Sharing the kinetic energy among the terms of the potential −10/√r + r⁶

In the continuum in three dimensions, H = −∇² + V(r) (ħ = 1, mass ½), with V(r) = −10/√r + r⁶. Bound the lowest level E for ℓ = 0, ℓ = 2 and ℓ = 4 by splitting H into two one-term problems. Errors, in brackets, are relative to the kinetic energy.

Bounds are rounded outwards (lower ones down, upper ones up), and the scaled levels ε are rounded down. Errors come from the printed numbers.

Give each term a share x of T = −∇². The lowest level of a sum is at least the sum of the lowest levels, which by scaling are 10^(4/3) ε/x^(1/3) for −10/√r and x^(3/4) ε for r⁶. Each ε is the level for coefficients of unit size. It depends on λ, where the centrifugal term is (λ² − ¼)/r². Validated node counts bound ε from below. The best shares make ⟨T⟩ equal in the pieces' own ground states. Next, λ²/r² can have its own shares y, so that a piece's kinetic part is proportional to x(−d²/dr² − 1/(4r²)) + yλ²/r², and its own λ is λ√(y/x). The best y make the pieces agree on ⟨1/r²⟩ too. Moments are uncertified, as is a piece's slack, which is its energy in the true state minus its lowest level. Errors are measured from the middle of the true level's interval.

For ℓ = 0, λ = 0.5, and the true level has −8.5917 < E < −8.5916, ⟨T⟩ ≈ 4.85 and ⟨1/r²⟩ ≈ 7.61. With ε = −0.438042 and 4.33859, equal shares give −11.8903 + 2.5797, or E ≥ −9.32 (15%), and ⟨T⟩ ≈ 7.93 and 3.87. Shares 0.751 and 0.249 give −10.383 + 1.529, or E ≥ −8.86 (5.5%), with ⟨T⟩ ≈ 4.61 and 4.61, and ⟨1/r²⟩ ≈ 8.17 and 5.24. With both kinds of share:
term | x | y | own λ | ε | level | ⟨1/r²⟩ | share of slack
−10/√r | 0.64 | 0.875 | 0.58463 | −0.417404 | −10.435 | 7.67 | 51%
r⁶ | 0.36 | 0.125 | 0.29463 | 3.59879 | 1.673 | 7.68 | 49%
This sums to E ≥ −8.77 (3.7%), so y removes 34% of the error. The radial function exp(−½(r/b)²) has ⟨H⟩ ≈ 1.5/b² − 10.2277/√b + 13.125b⁶. At b = 0.566 that is 4.682 − 13.595 + 0.432, so E ≤ −8.48 (2.3%). The radial function exp(−½(r/b)^1.7) has ⟨H⟩ ≈ 1.10988/b² − 9.60052/√b + 40.898b⁶. At b = 0.476 that is 4.8985 − 13.9153 + 0.4757, so E ≤ −8.541 (1.0%).

For ℓ = 2, λ = 2.5, and the true level has 3.4146 < E < 3.4147, ⟨T⟩ ≈ 10.7 and ⟨1/r²⟩ ≈ 1.17. With ε = −0.221506 and 13.3541, equal shares give −6.01 + 7.94, or E ≥ 1.9 (14%), and ⟨T⟩ ≈ 4.01 and 11.9. Shares 0.239 and 0.761 give −7.690 + 10.881, or E ≥ 3.19 (2.1%), with ⟨T⟩ ≈ 10.7 and 10.7, and ⟨1/r²⟩ ≈ 1.38 and 1.12. With both kinds of share:
term | x | y | own λ | ε | level | ⟨1/r²⟩
−10/√r | 0.086 | 0.304 | 4.7003 | −0.155147 | −7.5726 | 1.17
r⁶ | 0.914 | 0.696 | 2.1816 | 11.7218 | 10.9573 | 1.18
This sums to E ≥ 3.384 (0.29%), so y removes 86% of the error. The radial function r² exp(−½(r/b)^2.5) has ⟨H⟩ ≈ 5.59204/b² − 8.52748/√b + 19.4323b⁶. At b = 0.722 that is 10.7274 − 10.0358 + 2.7526, so E ≤ 3.445 (0.28%).

For ℓ = 4, λ = 4.5, and the true level has 15.95208 < E < 15.95209, ⟨T⟩ ≈ 19.4 and ⟨1/r²⟩ ≈ 0.746. With ε = −0.159171 and 25.0415, equal shares give −4.32 + 14.89, or E ≥ 10.5 (28%), and ⟨T⟩ ≈ 2.88 and 22.3. Shares 0.12 and 0.88 give −6.9524 + 22.7521, or E ≥ 15.79 (0.84%), with ⟨T⟩ ≈ 19.3 and 19.4, and ⟨1/r²⟩ ≈ 0.839 and 0.736. With both kinds of share:
term | x | y | own λ | ε | level | ⟨1/r²⟩
−10/√r | 0.033 | 0.142 | 9.3347 | −0.102146 | −6.86094 | 0.746
r⁶ | 0.967 | 0.858 | 4.2388 | 23.3842 | 22.80302 | 0.746
This sums to E ≥ 15.9420 (0.052%), so y removes 94% of the error. The radial function r⁴ exp(−½(r/b)^2.6) has ⟨H⟩ ≈ 10.295365/b² − 7.79775/√b + 38.1914b⁶. At b = 0.728 that is 19.42580 − 9.13910 + 5.68531, so E ≤ 15.973 (0.11%).